Temple's inequality for a Coulomb-plus-linear potential in three dimensions

(a) A particle in three dimensions has H = −∇² + V with V = r/2 − 1/r (ħ²/2m = 1). E₀ is its lowest energy. Enclose E₀ from the mean and variance of H in simple states, with a proved bound on the next level.
(b) E₀ is its lowest energy with angular momentum ℓ = 1. The rest is as in (a).

Bounds are rounded outwards (lower ones down, upper ones up), and energy variances are rounded up. Gaps and percentages come from the rounded numbers as printed.

(a) The ground state has no node, so work among radial states. Here ∇²ψ = ψ″ + 2ψ′/r, with weight r².

Let E₁ be the next level in this sector. The Coulomb potential V₀ = −4/r has levels eₙ = −4/(n + 1)². Since
  r(V − V₀ − 12/5) = r²/2 − 12r/5 + 3 = (1/2)(r − 12/5)² + 3/25 ≥ 0
min–max gives E₁ ≥ −1 + 12/5 = 7/5.

If E₁ ≥ ρ, then (H − E₀)(H − ρ) ≥ 0, so a state of mean energy η < ρ and variance σ² gives Temple's bounds η − σ²/(ρ − η) ≤ E₀ ≤ η. Take ρ = 7/5.

For ψ = φ = e^(−3r/4), (H + 9/16)ψ = (r/2 + 1/(2r))φ. Averaging over the normalized φ², ⟨rⁿ⁺¹⟩/⟨rⁿ⟩ = 2(n + 3)/3, so ⟨1/r²⟩ = 9/8, ⟨1/r⟩ = 3/4, ⟨r⟩ = 2 and ⟨r²⟩ = 16/3. Then
  (ψ, (H + 9/16)ψ) = ⟨r/2 + 1/(2r)⟩ = 1 + 3/8 = 11/8
  ‖(H + 9/16)ψ‖² = ⟨r²/4 + 1/2 + 1/(4r²)⟩ = 4/3 + 1/2 + 9/32 = 203/96
so η = −9/16 + 11/8 = 13/16 and σ² = 203/96 − (11/8)² = 43/192. Thus E₀ ≥ 13/16 − (43/192)/(7/5 − 13/16) = 973/2256 > 0.4312.

For ψ = (1 + 5r/6)φ with φ = e^(−5r/4), (H − 1)ψ = (5r²/12 − 157r/96 + 37/48 − 1/(6r))φ. Averaging over the normalized φ², ⟨rⁿ⁺¹⟩/⟨rⁿ⟩ = 2(n + 3)/5, so ⟨1/r²⟩ = 25/8, ⟨1/r⟩ = 5/4, ⟨r⟩ = 6/5, ⟨r²⟩ = 48/25, ⟨r³⟩ = 96/25 and ⟨r⁴⟩ = 1152/125. Then
  ‖ψ‖² = ⟨25r²/36 + 5r/3 + 1⟩ = 4/3 + 2 + 1 = 13/3
  (ψ, (H − 1)ψ) = ⟨25r³/72 − 545r²/576 − 143r/144 + 91/144 − 1/(6r)⟩ = 4/3 − 109/60 − 143/120 + 91/144 − 5/24 = −901/720
  ‖(H − 1)ψ‖² = ⟨25r⁴/144 − 785r³/576 + 30569r²/9216 − 681r/256 + 875/768 − 37/(144r) + 1/(36r²)⟩ = 8/5 − 157/30 + 30569/4800 − 2043/640 + 875/768 − 185/576 + 25/288 = 2867/6400
so η = 1 + (−901/720)/(13/3) = 2219/3120 and σ² = (2867/6400)/(13/3) − (901/3120)² < 0.02. Thus E₀ ≥ 2219/3120 − 0.02/(7/5 − 2219/3120) > 0.6821.

So 0.6821 ≤ E₀ ≤ 0.7113, a gap of 3.5% of the kinetic energy (0.831). Numerically (uncertified) E₀ ≈ 0.70157. On the same scale the lower bounds 0.4312 and 0.6821 miss it by 33% and 2.3%, and the upper bounds 0.8125 and 0.7113 by 13% and 1.2%. With the numerical E₁ ≈ 2.083 for ρ, the last state would give about 0.69664 (uncertified).

(b) Writing ψ = rYf(r), with Y a spherical harmonic, makes f a radial function in 5 dimensions, with ∇²f = f″ + 4f′/r and weight r⁴.

The Coulomb potential V₀ = −6/r has levels eₙ = −9/(n + 2)². Since
  r(V − V₀ − 60/19) = r²/2 − 60r/19 + 5 = (1/2)(r − 60/19)² + 5/361 ≥ 0
min–max gives E₁ ≥ −1 + 60/19 = 41/19.

Take ρ = 41/19.

For f = φ = e^(−5r/6), (H + 25/36)f = (r/2 + 7/(3r))φ. Averaging over the normalized φ², ⟨rⁿ⁺¹⟩/⟨rⁿ⟩ = 3(n + 5)/5, so ⟨1/r²⟩ = 25/108, ⟨1/r⟩ = 5/12, ⟨r⟩ = 3 and ⟨r²⟩ = 54/5. Then
  (f, (H + 25/36)f) = ⟨r/2 + 7/(3r)⟩ = 3/2 + 35/36 = 89/36
  ‖(H + 25/36)f‖² = ⟨r²/4 + 7/3 + 49/(9r²)⟩ = 27/10 + 7/3 + 1225/972 = 30587/4860
so η = −25/36 + 89/36 = 16/9 and σ² = 30587/4860 − (89/36)² < 0.182. Thus E₀ ≥ 16/9 − 0.182/(41/19 − 16/9) = 29227/22500 > 1.2989.

For f = (1 + 2r)φ with φ = e^(−5r/4), (H − 2)f = (r² − 53r/8 + 151/16 − 4/r)φ. Averaging over the normalized φ², ⟨rⁿ⁺¹⟩/⟨rⁿ⟩ = 2(n + 5)/5, so ⟨1/r²⟩ = 25/48, ⟨1/r⟩ = 5/8, ⟨r⟩ = 2, ⟨r²⟩ = 24/5, ⟨r³⟩ = 336/25 and ⟨r⁴⟩ = 5376/125. Then
  ‖f‖² = ⟨4r² + 4r + 1⟩ = 96/5 + 8 + 1 = 141/5
  (f, (H − 2)f) = ⟨2r³ − 49r²/4 + 49r/4 + 23/16 − 4/r⟩ = 672/25 − 294/5 + 49/2 + 23/16 − 5/2 = −3393/400
  ‖(H − 2)f‖² = ⟨r⁴ − 53r³/4 + 4017r²/64 − 8515r/64 + 36369/256 − 151/(2r) + 16/r²⟩ = 5376/125 − 4452/25 + 12051/40 − 8515/32 + 36369/256 − 755/16 + 25/3 = 318863/96000
so η = 2 + (−3393/400)/(141/5) = 6389/3760 and σ² = (318863/96000)/(141/5) − (1131/3760)² < 0.0274. Thus E₀ ≥ 6389/3760 − 0.0274/(41/19 − 6389/3760) > 1.6394.

For f = (1 + r + 3r²/4)φ with φ = e^(−3r/2), (H − 2)f = (3r³/8 − 43r²/16 + 9r/2 − 15/4 + 1/r)φ. Averaging over the normalized φ², ⟨rⁿ⁺¹⟩/⟨rⁿ⟩ = (n + 5)/3, so ⟨1/r²⟩ = 3/4, ⟨1/r⟩ = 3/4, ⟨r⟩ = 5/3, ⟨r²⟩ = 10/3, ⟨r³⟩ = 70/9, ⟨r⁴⟩ = 560/27, ⟨r⁵⟩ = 560/9 and ⟨r⁶⟩ = 5600/27. Then
  ‖f‖² = ⟨9r⁴/16 + 3r³/2 + 5r²/2 + 2r + 1⟩ = 35/3 + 35/3 + 25/3 + 10/3 + 1 = 36
  (f, (H − 2)f) = ⟨9r⁵/32 − 105r⁴/64 + 17r³/16 − r² + 3r/2 − 11/4 + 1/r⟩ = 35/2 − 1225/36 + 595/72 − 10/3 + 5/2 − 11/4 + 3/4 = −799/72
  ‖(H − 2)f‖² = ⟨9r⁶/64 − 129r⁵/64 + 2713r⁴/256 − 27r³ + 1317r²/32 − 313r/8 + 369/16 − 15/(2r) + 1/r²⟩ = 175/6 − 1505/12 + 94955/432 − 210 + 2195/16 − 1565/24 + 369/16 − 45/8 + 3/4 = 1607/432
so η = 2 + (−799/72)/36 = 4385/2592 and σ² = (1607/432)/36 − (799/2592)² < 0.00831. Thus E₀ ≥ 4385/2592 − 0.00831/(41/19 − 4385/2592) > 1.6739.

So 1.6739 ≤ E₀ ≤ 1.6918, a gap of 2.1% of the kinetic energy (0.866). Numerically (uncertified) E₀ ≈ 1.68720. On the same scale the lower bounds 1.2989, 1.6394 and 1.6739 miss it by 45%, 5.5% and 1.5%, and the upper bounds 1.7778, 1.6993 and 1.6918 by 10%, 1.4% and 0.53%. With the numerical E₁ ≈ 2.739 for ρ, the last state would give about 1.68381 (uncertified).